Certifying the spin gap of the anion of p-xylylene in the Pariser–Parr–Pople model

The neutral parent is C₈H₈, with the SMILES C=C1C=CC(=C)C=C1. Its eight carbons, numbered in that order, have one π orbital each, and the eight bonds are 1–2–3–4–5–6, 7–8, 2–8 and 5–7. The Hamiltonian is H = −t Σ hᵢⱼ + U Σ nᵢ↑nᵢ↓ + Σ Vᵢⱼ(nᵢ − 1)(nⱼ − 1), where hᵢⱼ = Σσ (c†ᵢσ cⱼσ + h.c.) hops along a bond. Here t = 2.4 eV and U = 8 eV. The geometry is idealized as flat, with bonds of 1.4 Å, regular rings and radial bonds from the rings. The last sum has each pair of atoms once. At r Å apart, Vᵢⱼ is the screened form U/(2√(1 + 0.6117r²)) rounded to 0.01 eV, which at the shortest distances gives 2.70 eV at 1.40 Å, 1.87 eV at 2.42 Å and 1.66 eV at 2.80 Å.

For nine π electrons in this finite lattice model, E(S) is the lowest energy with total spin S. Which spin lies lowest, and by how much?

Bounds are rounded outwards (lower ones down, upper ones up). Gaps and percentages come from the rounded numbers.

The Hückel levels are ±5.208, ±3.555, ±2.400 and ±0.747 eV, so nine free electrons leave an open shell, with one in the orbital at 0.747 eV. Atom by atom, the frontier orbital is (0.58, −0.18, −0.26, 0.26, 0.18, −0.58, 0.26, −0.26) at 0.747 eV.

S | multiplets | free electrons | E(S) ≤ (numerical eigenvector)
1/2 | 2,352 | −23.07 | −8.753
3/2 | 1,344 | −19.93 | −6.804
5/2 | 216 | −13.97 | −2.772
7/2 | 8 | −5.21 | 2.792

The trial states suggest Δ = E(3/2) − E(1/2) ≈ 1.949 eV, but a positive lower bound on Δ needs a lower bound on E(3/2) above −8.753 eV. We minimize ⟨H⟩ over moments for which ⟨A†B⟩ is a positive semidefinite matrix, and verify the dual solution in interval arithmetic. The sector enters as ⟨A†Z⟩ = 0 for Z = Σnᵢ − 9 and the total Sᶻ − S and S⁺, which annihilate a multiplet's top state. Moments are averaged over the four permutations of the atoms that preserve H. Rung 0 draws A and B from 1, cᵢσ, nᵢ, nᵢ↑nᵢ↓, cᵢ↑cᵢ↓ and the spins Sᵢ, and each later rung adds a family, all together with adjoints, spin-rotated images and i ↔ j.

rung | added | moments | seconds | E(1/2) ≥ | E(3/2) ≥ | Δ ≥ | Δ ≤
0 | – | 137 and 137 | 0.2 | −15.466 | −12.324 | −3.571 | 8.662
1 | nᵢ↓cᵢ↑ on the 8 atoms | 193 and 193 | 0.2 | −10.582 | −8.641 | 0.112 | 3.778
2 | c†c and cc on all 28 pairs (the D, Q and G conditions) | 1001 and 1001 | 14 | −9.050 | −6.961 | 1.792 | 2.246
3 | Sᶻᵢcⱼ↑ + S⁻ᵢcⱼ↓ on the 8 bonds | 1115 and 1115 | 16 | −9.020 | −6.958 | 1.795 | 2.216
4 | nᵢcⱼ↑ on the 8 bonds | 1320 and 1320 | 19 | −9.000 | −6.944 | 1.809 | 2.196
5 | c†ⱼ↓cᵢ↑cᵢ↓ on the 8 bonds | 1596 and 1596 | 21 | −8.956 | −6.924 | 1.829 | 2.152
6 | Sᶻᵢcₖ↑ + S⁻ᵢcₖ↓ on the 10 pairs i, k two bonds apart | 2053 and 2053 | 35 | −8.918 | −6.909 | 1.844 | 2.114

Rung 1 is the first to prove Δ > 0, and the last bracket is 14% as wide as the expected gap. For the other spins, rung 0 without the condition on S⁺ gives E(S) ≥ −6.486 eV for all S ≥ 5/2. So the ground state is a doublet, and these bounds put every other spin at least 1.844 eV higher. Here the sectors are small enough for verified Cholesky factorizations of H − E. With the numerical eigenvectors they give −8.7537 ≤ E(1/2) ≤ −8.7536 eV and −6.8049 ≤ E(3/2) ≤ −6.8048 eV, so 1.9487 ≤ Δ ≤ 1.9489 eV. The differences of each rung's two lower bounds, 1.941, 2.089, 2.062, 2.056, 2.032 and 2.009 eV from rung 1 on, are only estimates. At rung 6, a rotation-invariant mixture with only ⟨S²⟩ ≥ 15/4 has 925 moments and gives E(3/2) ≥ −7.517 eV, a loss of 0.608 eV. Keeping Sᶻ = 3/2 but dropping the condition on S⁺ gives −6.911 eV, a loss of 0.002 eV.

Some uncertified moments at rung 6, beside the symmetry-averaged trial states', are:

moment | S = 1/2, optimum | S = 1/2, trial | S = 3/2, optimum | S = 3/2, trial
⟨Sᶻ₁⟩ | 0.220 | 0.221 | 0.384 | 0.387
⟨Sᶻ₂⟩ | −0.025 | −0.025 | −0.027 | −0.040
⟨Sᶻ₃⟩ | 0.028 | 0.027 | 0.196 | 0.201
⟨h₁₂⟩ | 1.217 | 1.234 | 0.915 | 0.928
⟨h₂₃⟩ | 0.928 | 0.922 | 1.078 | 1.096
⟨h₃₄⟩ | 1.381 | 1.415 | 0.793 | 0.775
electrons per orbital at −2.400 | 1.912 | 1.924 | 1.936 | 1.952
electrons per orbital at −0.747 | 1.867 | 1.887 | 1.011 | 0.999
electrons per orbital at 0.747 | 1.016 | 1.020 | 0.998 | 1.000
electrons per orbital at 2.400 | 0.114 | 0.091 | 0.959 | 0.986
electrons per orbital at 3.555 | 0.124 | 0.109 | 0.130 | 0.099

For the plain Hubbard model on the same graph, in units of t, the first rungs give these lower bounds on Δ.

model | E(1/2) ≤ | E(3/2) ≤ | difference | rung 1 | rung 2 | rung 3 | rung 4 | rung 5 | rung 6
Hubbard, U = 1t | −7.250 | −6.213 | 1.037 | 0.913 | 1.028 | 1.028 | 1.029 | 1.031 | 1.032
Hubbard, U = 2t | −5.151 | −4.327 | 0.824 | 0.445 | 0.782 | 0.785 | 0.790 | 0.797 | 0.802
Hubbard, U = 4t | −1.629 | −1.083 | 0.546 | −0.265 | 0.345 | 0.375 | 0.393 | 0.422 | 0.447